Bounds on the magnetization curve of the mixed-spin (1/2, 1) Heisenberg antiferromagnet on a bond-depleted face-centred cubic lattice, J = (2/3, 1, 3/4)

Spins 1/2 (A sites) and 1 (B sites) sit on an infinite face-centred cubic lattice with 1/12 of its bonds removed. Its 3D cell has four sites (A1, A2, B1, B2), and B1(1,0,0) is B1 shifted by (1,0,0) cells. Each cell's 22 bonds form three symmetry classes:
class 1, J₁ = 2/3: A1–B1, A1–B1(1,0,0), A1–B1(0,−1,0), A1–B1(1,−1,0), A1–B2, A1–B2(1,0,0), A1–B2(0,1,0), A1–B2(1,1,0), A2–B1, A2–B1(−1,0,0), A2–B1(0,−1,0), A2–B1(−1,−1,0), A2–B2(0,0,−1), A2–B2(−1,0,−1), A2–B2(0,1,−1), A2–B2(−1,1,−1) (making a connected net)
class 2, J₂ = 1: B1–B1(1,0,0), B2–B2(0,1,0) (making chains)
class 3, J₃ = 3/4: A1–A1(1,0,0), A1–A1(0,1,0), A2–A2(1,0,0), A2–A2(0,1,0) (making sheets)
H = Σ J Sᵢ·Sⱼ − h Σ Sᶻᵢ counts each bond once, with ħ = 1. Bound the ground-state energy per site e at every h ≥ 0, and the field h* at which all spins become polarized.

Decimal bounds and ranges are rounded outwards (lower ends down, upper ends up). Gaps and the trial energy's size come from the rounded bounds.

Let c₁, c₂, c₃ be the mean of ⟨S·S⟩ over each class, and m that of ⟨Sᶻ⟩, which by site letter is m = (1/2)m(A) + (1/2)m(B). Then e = (8/3)c₁ + (1/2)c₂ + (3/4)c₃ − hm. A piece with total spin T has Tᶻ ≤ T, so any rising line under its levels, plotted against T, is an operator inequality in Tᶻ. Averaged over the piece's symmetry copies, it holds for these means in any state. S₁, S₂, … are a piece's spins as listed, and a sum of spins shares its letter with its quantum number.

The bond A1–B1 has levels −1, 1/2 at T = 1/2, 3/2, so c₁ ≥ max[−1, (3/2)m(A) + (3/2)m(B) − 7/4].
The bond B1–B1(1,0,0) has levels −2, −1, 1 at T = 0, 1, 2, so c₂ ≥ max[−2, 2m(B) − 2, 4m(B) − 3].
The bond A1–A1(1,0,0) has levels −3/4, 1/4 at T = 0, 1, so c₃ ≥ max[−3/4, 2m(A) − 3/4].
(a) On the tetrahedron {A1, A1(0,1,0), B1, B1(1,0,0)}, T = S₁+S₂+S₃+S₄ gives S₁·S₂ + S₁·S₃ + S₁·S₄ + S₂·S₃ + S₂·S₄ + S₃·S₄ = (1/2)T(T+1) − 11/4. Its lowest level for each T is −11/4, −7/4, 1/4, 13/4 at T = 0, 1, 2, 3, and Tᶻ averages to 2m(A) + 2m(B). So
  4c₁ + c₂ + c₃ ≥ max[−11/4, 2m(A) + 2m(B) − 11/4, 4m(A) + 4m(B) − 15/4, 6m(A) + 6m(B) − 23/4].
(b) On the 5-site piece {A1, A1(1,0,0), B1(1,0,0), B2(1,0,0), B1(1,−1,0)}, K = S₁+S₂, L = S₃+S₄+S₅ and T = K+L give K·L + 4S₁·S₂ = (1/2)T(T+1) − (1/2)L(L+1) + (3/2)K(K+1) − 3. Its lowest level for each T is −3, −3, −3, −3, 4 at T = 0, 1, 2, 3, 4, and Tᶻ averages to 2m(A) + 3m(B). So
  6c₁ + 4c₃ ≥ max[−3, 14m(A) + 21m(B) − 24].

Minimizing e under these, with c₁ ≤ 1/2, c₂ ≤ 1, c₃ ≤ 1/4, |m(A)| ≤ 1/2 and |m(B)| ≤ 1, gives a broken line:
h | optimal c₁, c₂, c₃ | optimal m(A), m(B) | e ≥
0 to 2 | −2/3, −1/3, 1/4 | 1/2, −1/2 | −253/144
2 to 4 | −2/3, 2/3, 1/4 | 1/2, 0 | −181/144 − (1/4)h
4 to 74/15 | −2/3, 1, 1/4 | 1/2, 1/12 | −157/144 − (7/24)h
74/15 to 25/3 | 0, 1, −3/4 | 0, 1 | −1/16 − (1/2)h
above 25/3 | 1/2, 1, 1/4 | 1/2, 1 | 97/48 − (3/4)h
As e is concave in h, and its slope is at least −3/4, only the corners need proof, each by a positive combination of the inequalities:
  h = 0: e = (7/36)(−c₃) + (1/2)(4c₁ + c₂ + c₃) + (2/9)(3c₁ + 2c₃) ≥ −7/144 − 11/8 − 1/3 = −253/144
  h = 2: e = (7/36)(−c₃) + (1/2)(4c₁ + c₂ + c₃ − 2m(A) − 2m(B)) + (2/9)(3c₁ + 2c₃) ≥ −7/144 − 11/8 − 1/3 = −253/144
  h = 4: e = (7/36)(−c₃) + (1/2)(4c₁ + c₂ + c₃ − 4m(A) − 4m(B)) + (2/9)(3c₁ + 2c₃) ≥ −7/144 − 15/8 − 1/3 = −325/144
  h = 74/15: e = (7/60)(−c₂) + (37/60)(4c₁ + c₂ + c₃ − 4m(A) − 4m(B)) + (1/15)(3c₁ + 2c₃) ≥ −7/60 − 37/16 − 1/10 = −607/240
  h = 25/3: e = (1/6)(−m(B)) + (1/6)(−c₂) + (1/12)(c₃ − 2m(A)) + (2/3)(4c₁ + c₂ + c₃ − 6m(A) − 6m(B)) ≥ −1/6 − 1/6 − 1/16 − 23/6 = −203/48

Trial states give upper bounds. In the cone state the spins have azimuth 0° at A1, 0° at A2, 0° at B1, 0° at B2, advancing by 180°, 180° and 0° per cell along the axes, and one polar angle θ. So e ≤ −(11/16) sin²θ + (97/48) cos²θ − (3/4)h cos θ, which is least at cos θ = (9/65)h, up to 1.
State 1 has A1 and A2 down and the rest up: c₁ = −1/2, c₂ = 1, c₃ = 1/4 and m = 1/4, so e ≤ −31/48 − (1/4)h.
State 2 has all spins up: c₁ = 1/2, c₂ = 1, c₃ = 1/4 and m = 3/4, so e ≤ 97/48 − (3/4)h.

The pieces are added one at a time below. Gaps are relative to 0.687, the size of the trial energy at h = 0. The last column is what the inequalities allow once e is at most the trial energy, before that is rounded.
h | e ≥ from bonds | with (a) | with (b) | e ≤ | gap | m over its saturated value
0 | −4.230 | −2.063 | −1.757 | −0.687 (cone) | 156% | ≤ 0.50
2 | −4.230 | −2.063 | −1.757 | −1.145 (state 1) | 89% | ≤ 0.63
4 | −4.730 | −2.396 | −2.257 | −1.645 (state 1) | 89% | ≤ 0.80
6 | −5.230 | −3.063 | −3.063 | −2.556 (cone) | 74% | 0.26 to 0.96
8 | −5.730 | −4.063 | −4.063 | −3.979 (state 2) | 12% | 0.63 to 1.00

Above h = 25/3 the lower bound equals the polarized state's energy, so h* ≤ 25/3 < 8.334. The cone is lower than that state up to h = 65/9. Small tilts εu, with u = 1, 0, 0, 0 on A1, A2, B1, B2 and reversed with each step along the first or second axis, do better. As Σ(uᵢ − uⱼ)² is 8, 0 and 8 by class, they change a cell's energy by ε²/2 times hΣSᵢuᵢ² − ΣJSᵢSⱼ(uᵢ − uⱼ)² = (1/2)h − 25/6, which is negative for h < 25/3. So h* = 25/3 exactly.